Moment bounds for a ligand-bridged pair of ions of spin 1/2 and 3/2

The cluster has five orbitals and six electrons, with model parameters in eV:
- ion A: orbital d₁ at ε = −2; U = 5
- ligand L: orbital p at ε = 0; no interaction
- ion B: orbitals d₁, d₂ and d₃ at ε = −8.8; U = 5, J = 0.8
Each atom has Σ εᵢnᵢ + U Σ nᵢ↑nᵢ↓, plus Kanamori's (U − 5J/2)nᵢnⱼ − 2J Sᵢ·Sⱼ + J(c†ᵢ↑c†ᵢ↓cⱼ↓cⱼ↑ + h.c.) for each pair of its orbitals. The hopping −t Σσ (c†ᵢσ cⱼσ + h.c.) has t = 0.6 for A(d₁)–L(p) and B(d₁)–L(p).

E(S) is this finite model's lowest energy with total spin S, measured from −20.6 eV, the rounded minimum without hopping. Do high-degree operators on single atoms or bilinears between atoms give the better lower bound?

Bounds are rounded outwards (lower ones down, upper ones up). Gaps and percentages come from the printed numbers, and those marked ≤ are rounded up.

Writing n(s) for n electrons with spin s, the interacting atoms have these lowest energies at and near their fillings:
- A: 0(0) at 0; 1(1/2) at −2; 2(0) at 1
- B: 2(0) at −13.4; 2(1) at −15; 3(1/2) at −16.2; 3(3/2) at −18.6; 4(0) at −14; 4(1) at −15.6

Without hopping, a lowest state has 1(1/2) on A, 2(0) on L and 3(3/2) on B, at −2 − 18.6. With it, numerical eigenvectors give E(0) ≤ 1.9180, E(1) ≤ −0.24017 and E(2) ≤ −0.22336. For certified lower bounds we minimize ⟨H⟩ over symmetric moments that make ⟨X†Y⟩ positive semidefinite for X and Y in one list for the whole cluster, in a state annihilated by Σnᵢ − 6, by the total Sᶻ − S and S⁺, and by operators that lead to an impossible sector. The list always has 1, c, c† and the bilinears within each atom.

One route adds the bilinears between atoms, which gives the D, Q and G conditions. The other makes each interacting atom's density matrix positive, and adds the spin-½ parts of its cubic operators c†cc and quintic ones c†c†ccc, with adjoints, in which just one orbital, a hopping one, appears an odd number of times. For example, with B's orbitals numbered in order, the commutator of c₁↑ with that atom's energy is −8.8c₁↑ + 5n₁↓c₁↑ + 2.6n₂↑c₁↑ + 3.4n₂↓c₁↑ − 0.8S⁻₂c₁↓ + 0.8c†₁↓c₂↓c₂↑ + 2.6n₃↑c₁↑ + 3.4n₃↓c₁↑ − 0.8S⁻₃c₁↓ + 0.8c†₁↓c₃↓c₃↑. Spin dressing adds Sᶻc↑ + S⁻c↓, with an ion's spin and another atom's hopping electron.

constraints | moments for each S | seconds | E(1) ≥ | E(2) ≥ | gap/|E(1)|
atomic density matrices | 97, 97 | 0.4 | −0.369 | −0.22338 | 54%
those + cubic | 125, 125 | 0.5 | −0.2430 | −0.22338 | 1.2%
those + cubic + quintic | 185, 185 | 1.1 | −0.2427 | −0.22337 | 1.1%
DQG | 119, 119 | 0.2 | −0.24018 | −0.22337 | ≤0.01%
DQG + atomic density matrices | 157, 157 | 0.6 | −0.24018 | −0.22337 | ≤0.01%
both routes | 225, 225 | 1.4 | −0.24018 | −0.22337 | ≤0.01%
both + spin dressing | 348, 348 | 2.3 | −0.24018 | −0.22337 | ≤0.01%

For the triplet, which hopping takes down to −0.240 eV, DQG ends within 0.01 meV, while the atomic route leaves 2.53 meV. The trial states put the quintet 16.81 meV above the triplet, and the table proves at least 16.8 meV. These are some uncertified optimal moments for S = 1, each rounded on its own, where a hop is Σσ (c†c + h.c.).

mean of | first row | with cubic | DQG | last row | trial state, symmetrized
electrons in A(d₁) | 1.000 | 1.034 | 1.038 | 1.038 | 1.038
electrons in L(p) | 1.881 | 1.920 | 1.922 | 1.922 | 1.922
electrons in B(d₁) | 1.047 | 1.046 | 1.040 | 1.040 | 1.040
electrons in B(d₂) | 1.036 | 1.000 | 1.000 | 1.000 | 1.000
spin squared on A | 0.750 | 0.724 | 0.720 | 0.720 | 0.720
spin squared on B | 3.533 | 3.666 | 3.679 | 3.679 | 3.679
hop A(d₁)–L(p) | 0.625 | 0.415 | 0.401 | 0.401 | 0.401
hop L(p)–B(d₁) | 0.595 | 0.403 | 0.400 | 0.400 | 0.400
spin product of A and B | −1.106 | −1.178 | −1.183 | −1.183 | −1.183

Scaling every hopping changes the comparison as follows, leaving out S = 2 (within 1 meV throughout).

S | factor | E(S) ≤ | with cubic | gap | DQG | gap
1 | 0.25 | −0.015001 | −0.015015 | 0.093% | −0.015002 | ≤0.01%
1 | 0.5 | −0.060018 | −0.06022 | 0.34% | −0.060020 | ≤0.01%
1 | 2 | −0.95555 | −0.9824 | 2.8% | −0.95556 | ≤0.01%
1 | 4 | −3.47927 | −3.5528 | 2.1% | −3.47928 | ≤0.01%